Closed walks for free fermions on a graph of nine sites and 15 bonds

Each site has one fermion mode, and the number of particles is free. Enclose the lowest eigenvalue E₀ of
  (a) H = (−3c₁†c₂ − c₁†c₃ − c₁†c₄ − c₂†c₃ − c₂†c₅ − c₃†c₆ − c₃†c₇ − c₄†c₇ − c₄†c₈ − c₄†c₉ − c₅†c₆ − c₅†c₈ − c₅†c₉ − 3c₆†c₉ − 3c₇†c₈ + h.c.)
  (b) H = (−2c₁†c₂ − c₁†c₃ − c₁†c₄ − c₂†c₃ − c₂†c₅ − c₃†c₆ − c₃†c₇ − c₄†c₇ − c₄†c₈ − c₄†c₉ − c₅†c₆ − c₅†c₈ − c₅†c₉ − 2c₆†c₉ − 2c₇†c₈ + h.c.) + 2c₁†c₁ + 2c₂†c₂ + 2c₃†c₃ + 2c₄†c₄ + 2c₅†c₅ + 2c₆†c₆ + 2c₇†c₇ + 2c₈†c₈ + 2c₉†c₉
  (c) H = (−c₁†c₂ − 2c₁†c₃ − 2c₁†c₄ − 2c₂†c₃ − 2c₂†c₅ − 2c₃†c₆ − 2c₃†c₇ − 2c₄†c₇ − 2c₄†c₈ − 2c₄†c₉ − 2c₅†c₆ − 2c₅†c₈ − 2c₅†c₉ − c₆†c₉ − c₇†c₈ + h.c.) + 2c₁†c₁ + 2c₂†c₂ + c₃†c₃ + c₄†c₄ + c₅†c₅ + 2c₆†c₆ + 2c₇†c₇ + 2c₈†c₈ + 2c₉†c₉

Bounds, including intermediate ones, are rounded outwards (lower ones down, upper ones up). Percentages come from the rounded numbers as printed.

(a) Let T be the one-particle matrix. Filling its negative levels gives E₀ = (tr T − S)/2, with S = tr |T|. S is bounded through the traces of powers of T, which are sums over closed walks. Here tr T = 0. Applied to each site's unit vector, T, T² and T³ give
  site 1 (and 2, 6, 7, 8, 9, in another order): (0, −3, −1, −1, 0, 0, 0, 0, 0), (11, 1, 3, 0, 3, 1, 2, 1, 1), (−6, −39, −15, −15, −4, −9, −6, −9, −6)
  site 3 (and 4, 5): (−1, −1, 0, 0, 0, −1, −1, 0, 0), (3, 3, 4, 2, 2, 0, 0, 3, 3), (−15, −15, −6, −9, −9, −15, −15, −4, −4)
Their squared norms add up to tr T² = 6·11 + 3·4 = 78, tr T⁴ = 6·147 + 3·60 = 1062 and tr T⁶ = 6·2257 + 3·1130 = 16932. By Hölder's inequality, √((tr T²)³/tr T⁴) ≤ S ≤ √(n tr T²) for n sites. That is √(78³/1062) ≤ S ≤ √(9·78), or 21.1387 ≤ S ≤ 26.4953.

By the rows' sums of absolute values, every level has a size x between 0 and 5. Sum over the levels a polynomial that is nonnegative there, and whose only odd power is x:
  (2x − 5)²(5 − x)(x + 10) = −4x⁴ + 275x² − 1125x + 1250, so S ≤ (−4·1062 + 275·78 + 1250·9)/1125 = 9484/375 ≤ 25.2907
  (x² − 6x + 8)²(x² + 12x + 44) = x⁶ − 48x⁴ + 1200x² − 3456x + 2816, so S ≤ (16932 − 48·1062 + 1200·78 + 2816·9)/3456 = 7075/288 ≤ 24.5660
Finally, E₀ = −S/2.

Hence −12.2830 ≤ E₀ ≤ −10.5693, a gap of 16% of the upper bound's depth below the spectrum's mean (at 0). Numerically (uncertified) E₀ ≈ −11.5923, so the upper bound has 60% of the slack.

(b) Here tr T = 18. Applied to each site's unit vector, T, T² and T³ give
  site 1 (and 2, 6, 7, 8, 9): (2, −2, −1, −1, 0, 0, 0, 0, 0), (10, −7, −2, −4, 2, 1, 2, 1, 1), (40, −34, −10, −22, 8, 0, 8, 0, 2)
  site 3 (and 4, 5): (−1, −1, 2, 0, 0, −1, −1, 0, 0), (−2, −2, 8, 2, 2, −4, −4, 2, 2), (−10, −10, 28, 6, 6, −22, −22, 8, 8)
So tr T² = 6·10 + 3·8 = 84, tr T⁴ = 6·180 + 3·120 = 1440 and tr T⁶ = 6·3472 + 3·2152 = 27288. By Hölder's inequality, √(84³/1440) ≤ S ≤ √(9·84), or 20.2879 ≤ S ≤ 27.4955.

Now x ≤ 6:
  (2x − 5)²(6 − x)(x + 11) = −4x⁴ + 339x² − 1445x + 1650, so S ≤ (−4·1440 + 339·84 + 1650·9)/1445 ≤ 25.9973
  (x² − 6x + 7)²(x² + 12x + 43) = x⁶ − 51x⁴ + 1191x² − 3024x + 2107, so S ≤ (27288 − 51·1440 + 1191·84 + 2107·9)/3024 = 8095/336 ≤ 24.0923
  x(x − 4)²(6 − x)(7x² + 98x + 400) = −7x⁶ + 524x⁴ − 16192x² + 38400x, so S ≥ (7·27288 − 524·1440 + 16192·84)/38400 ≥ 20.7443
Finally, E₀ = (18 − S)/2.

Hence −3.0462 ≤ E₀ ≤ −1.3721, a gap of 16% of the upper bound's depth below the spectrum's mean (at 9). Numerically E₀ ≈ −2.5236, so the upper bound has 69% of the slack.

(c) Here tr T = 15. Applied to each site's unit vector, T, T² and T³ give
  site 1 (and 2, 6, 7, 8, 9): (2, −1, −2, −2, 0, 0, 0, 0, 0), (13, 0, −4, −6, 2, 4, 8, 4, 4), (46, −9, −54, −64, −22, 8, 32, 8, 12)
  site 3 (and 4, 5): (−2, −2, 1, 0, 0, −2, −2, 0, 0), (−4, −4, 17, 8, 8, −6, −6, 2, 2), (−54, −54, 57, 20, 20, −64, −64, −22, −22)
So tr T² = 6·13 + 3·17 = 129, tr T⁴ = 6·337 + 3·529 = 3609 and tr T⁶ = 6·10989 + 3·19041 = 123057. By Hölder's inequality, √(129³/3609) ≤ S ≤ √(9·129), or 24.3888 ≤ S ≤ 34.0735.

Now x ≤ 9:
  (2x − 7)²(9 − x)(x + 16) = −4x⁴ + 723x² − 4375x + 7056, so S ≤ (−4·3609 + 723·129 + 7056·9)/4375 ≤ 32.5338
  (x² − 8x + 13)²(x² + 16x + 77) = x⁶ − 89x⁴ + 3771x² − 13312x + 13013, so S ≤ (123057 − 89·3609 + 3771·129 + 13013·9)/13312 ≤ 30.4562
Finally, E₀ = (15 − S)/2.

Hence −7.7281 ≤ E₀ ≤ −4.6944, a gap of 25% of the upper bound's depth below the spectrum's mean (at 15/2). Numerically E₀ ≈ −7.2158, so the upper bound has 83% of the slack.